Metropolis dynamics of an Ising chain with second-neighbour coupling

Each site of an infinite chain has a spin + or −. A configuration's weight has a factor 1/3 for each pair of equal neighbours and 1/3 for each equal pair at distance 2. Each site flips at the rate min(1, new weight/old weight). Bound the generator's gap Δ in equilibrium.

All bounds are rounded outwards (lower ones down, upper ones up), and the certificate's g − Σa is rounded down. The percentage width comes from the printed bounds, as does the percentage after “at least”, which is rounded down.

Minus the generator is H = Σhᵢ, where hᵢ flips site i (the dot), and is a projector times the sum g of its two rates:
context | + → − | − → + | g
++·++ | 1 | 1/81 | 82/81
++·+− ++·−+ +−·++ −+·++ | 1 | 1/9 | 10/9
++·−− +−·+− +−·−+ −+·+− −+·−+ −−·++ | 1 | 1 | 2
+−·−− −+·−− −−·+− −−·−+ | 1/9 | 1 | 10/9
−−·−− | 1/81 | 1 | 82/81

Path coupling gives Δ ≥ κ if a one-site difference between two copies always heals faster, by κ, than it spreads. It spreads to a neighbour at the difference of that neighbour's two flip rates. The worst contexts, one for each net rate:
context | healing rate | spreading rates at offsets −2,−1,1,2 | net
++++·+−−+ | 10/9 | 0, 0, 8/9, 8/9 | −2/3
+++−·++−− | 10/9 | 0, 8/81, 8/9, 8/9 | −62/81
++−−·++−− | 2 | 8/9, 8/9, 8/9, 8/9 | −14/9
++−+·−−++ | 10/9 | 8/81, 8/9, 8/9, 8/9 | −134/81
++−−·+−+− | 10/9 | 8/9, 8/9, 8/9, 8/9 | −22/9
So it fails.

On 2 free sites (in parentheses) between fixed ones, the nonzero blocks of H are
++(++,+−,−+,−−)++ (and 1 more with this spectrum): [[162,−81,−81,0], [−1,82,0,−81], [−1,0,82,−81], [0,−9,−9,18]]/81, characteristic polynomial x(81x − 82)(729x² − 2358x + 1784), eigenvalues 0, 82/81, 1.21, 2.03
++(++,+−,−+,−−)+− (and 3 more with this spectrum): [[162,−81,−81,0], [−9,90,0,−81], [−1,0,82,−81], [0,−9,−81,90]]/81, characteristic polynomial x(6561x³ − 34344x² + 57204x − 29584), eigenvalues 0, 1.02, 1.96, 2.25
++(++,+−,−+,−−)−+ (and 5 more with this spectrum): [[18,−9,−9,0], [−1,10,0,−9], [−1,0,10,−9], [0,−9,−9,18]]/9, eigenvalues 0, 10/9, 2, 28/9
++(++,+−,−+,−−)−− (and 3 more with this spectrum): [[18,−9,−9,0], [−9,18,0,−9], [−1,0,2,−1], [0,−9,−9,18]]/9, characteristic polynomial x(x − 2)(9x² − 38x + 24), eigenvalues 0, (19 − √145)/9, 2, (19 + √145)/9

On 3 free sites, the slowest blocks of H are
++(+++,++−,+−+,+−−,−++,−+−,−−+,−−−)+− (and 3 more with this spectrum): [[243,−81,−81,0,−81,0,0,0], [−9,171,0,−81,0,−81,0,0], [−1,0,163,−81,0,0,−81,0], [0,−9,−81,171,0,0,0,−81], [−1,0,0,0,163,−81,−81,0], [0,−9,0,0,−81,171,0,−81], [0,0,−9,0,−9,0,27,−9], [0,0,0,−81,0,−81,−81,243]]/81, eigenvalues 0, 0.762, 1.06, 2.05, 2.33, …
++(+++,++−,+−+,+−−,−++,−+−,−−+,−−−)−+ (and 5 more with this spectrum): [[243,−81,−81,0,−81,0,0,0], [−9,171,0,−81,0,−81,0,0], [−9,0,171,−81,0,0,−81,0], [0,−81,−81,243,0,0,0,−81], [−1,0,0,0,163,−81,−81,0], [0,−9,0,0,−81,99,0,−9], [0,0,−9,0,−81,0,99,−9], [0,0,0,−81,0,−81,−81,243]]/81, characteristic polynomial x(9x − 10)(9x − 20)(9x − 28)(729x⁴ − 8190x³ + 31988x² − 50248x + 25120), eigenvalues 0, 0.931, 10/9, 20/9, 2.54, …

A short certificate, checked exactly, is M = 0.5{h₁,h₂} + 0.5{h₂,h₃} + {h₁,h₃} + ΣᵢΣ_P aᵢ(P) g(P) Pᵢ ≥ 0, where h = Σg(P) P, with one projector P for each context:
context | g | a₁, a₂, a₃ | g − Σa
++·++, −−·−− | 82/81 | −0.2, 1.4, −0.3 | 0.112
++·+−, −−·−+ | 10/9 | 0.5, 0.2, 0.3 | 0.111
++·−+, −−·+− | 10/9 | 0.25, 0.1, 0.65 | 0.111
++·−−, +−·−+, −+·+−, −−·++ | 2 | 0.85, 0.2, 0.84 | 0.11
+−·++, −+·−− | 10/9 | 0.65, 0.1, 0.25 | 0.111
+−·+−, −+·−+ | 2 | 0.85, 0.22, 0.82 | 0.11
+−·−−, −+·++ | 10/9 | 0.4, 0.2, 0.4 | 0.111
The anticommutators have total weight 1 at each distance up to 2, as in H², and farther terms commute and have products ≥ 0. So the translates of M add up to at most H² − 0.11H, and Δ ≥ 0.11.

The transfer matrix on ++, +−, −+, −− is [[1,9,0,0], [0,0,3,3], [3,3,0,0], [0,0,9,1]]/9. From (27x² + 6x + 8)(27x² − 12x − 8) = 0 its top eigenvalue is (2 + 2√7)/9, with left vector (1, 2.097, 2.097, 1) and right (1, 0.6991, 0.6991, 1). Unrounded, these give P(+++) = 0.028, P(++−) = 0.175, P(+−+) = 0.122, P(+−−) = 0.175, P(−++) = 0.175, P(−+−) = 0.122, P(−−+) = 0.175, P(−−−) = 0.028.

Upper bounds. A test function Σₓe^(ikx)uₓ gives Δ ≤ f/S, its Dirichlet form over its variance, per site. Below, [w] is 1 where the string w occurs and 0 elsewhere. For u = spin at k = π/2, f sums probability × rate × |change|² over one direction of each move that contributes: ++(−→+)++ 0.0424 × 1/81 × 4; ++(−→+)+− 0.0296 × 1/9 × 4; ++(−→+)−+ 0.0888 × 1/9 × 4; ++(−→+)−− 0.0141 × 1 × 4; −+(−→+)++ 0.0296 × 1/9 × 4; −+(−→+)+− 0.0207 × 1 × 4; −+(−→+)− 0.0720 × 1 × 4; −(−→+)− 0.0278 × 1 × 4; +−(−→+)++ 0.0888 × 1/9 × 4; +−(−→+)+− 0.0621 × 1 × 4; −−(−→+)+ 0.0240 × 1 × 4. S is the Fourier sum of the covariances at all distances, and both come from unrounded values. The best few distinct bounds from each length of string, with k the best multiple of π/2 or π/3 for each u:
u | mean | covariance at distance 0, 1, … | k | S | f | Δ ≤
spin | 0 | 1.00, −0.189, −0.400 | π/2 | 2.04 | 0.990 | 0.486
[++] | 0.203 | 0.162, −0.0133, −0.0373 | π/2 | 0.2950 | 0.2476 | 0.840
[++−] | 0.175 | 0.144, −0.0306, −0.0306 | π/2 | 0.2509 | 0.2263 | 0.902
[+−+] | 0.122 | 0.107, −0.0150, 0.00575 | 2π/3 | 0.156 | 0.199 | 1.28
[+−−+] | 0.151 | 0.128, −0.0228, −0.0228, 0.00875 | π/2 | 0.2065 | 0.1919 | 0.930
Optimizing u on 3, 4, 5, 7, 9 sites (4, 8, 16, 64, 256 parameters, 0.3 s) gives Δ ≤ 0.373, 0.366, 0.359, 0.357, 0.357 at k = 9π/16.

Lower bounds. Let εₘ be the least nonzero level of m consecutive terms with the worst fixed boundary. Terms more than 2 apart commute, so their products are ≥ 0, and ‖h‖ ≤ 2. Squaring the block and adding its translates, as Knabe did, then gives Δ ≥ (mεₘ − 2² × 2)/(m − 2), which no length below makes positive. More flexibly, a semidefinite program makes Σᵢⱼhᵢhⱼ/(m − |i − j|) − γΣhᵢ/m + Y⊗1 − 1⊗Y ≥ 0 on the block, where Y acts on the excited states of m − 1 terms, within each class of strings that they connect. Over all translates Y cancels and only distant products are missing, so H² ≥ γH and Δ ≥ γ.
m | largest matrix | εₘ ≥ | that boundary | unknowns in Y | γ | seconds
3 | 8 | 0.7622 | ++…+− | 96 | 0.136 | 0.05
4 | 16 | 0.5527 | +−…−+ | 448 | 0.262 | 0.1
5 | 32 | 0.5787 | ++…−+ | 1920 | 0.311 | 1
6 | 64 | 0.4833 | +−…+− | 7936 | 0.329 | 68
7 | 128 | 0.5006 | ++…+− | – | not run | 0.09
8 | 256 | 0.4594 | +−…−+ | – | not run | 0.5

What mattered at m = 5. Each version of that inequality is limited by a worst block state (uncertified), whose products at distance 0, 1, … add up to about the best γ, in units of its energy. With Y = 0 it has 18, 15, 34, 15, 18% of its energy on successive terms (averaged over degenerate states), whereas Y forces equal shares.
version | % of its energy in the leading contexts | products by distance | γ
Y = 0 | +−·+−: 13, −+·−+: 13, ++·−+: 12, +−·++: 12, the rest: 50 | 1.5378, −0.2995, −1.1662, 0.0147, 0.0063 | 0.0930
no products beyond distance 2 | +−·+−: 15, −+·−+: 15, ++·−+: 9, +−·++: 9, the rest: 52 | 1.624, −0.302, −1.077 | 0.245
full | +−·+−: 16, −+·−+: 16, +−·−+: 8, −+·+−: 8, the rest: 51 (100% in all before rounding) | 1.667, −0.302, −1.087, 0.021, 0.013 | 0.311

So 0.329 ≤ Δ ≤ 0.357, a width of 7.8% of the upper bound. The level ε₈ exceeds Δ by at least 28%.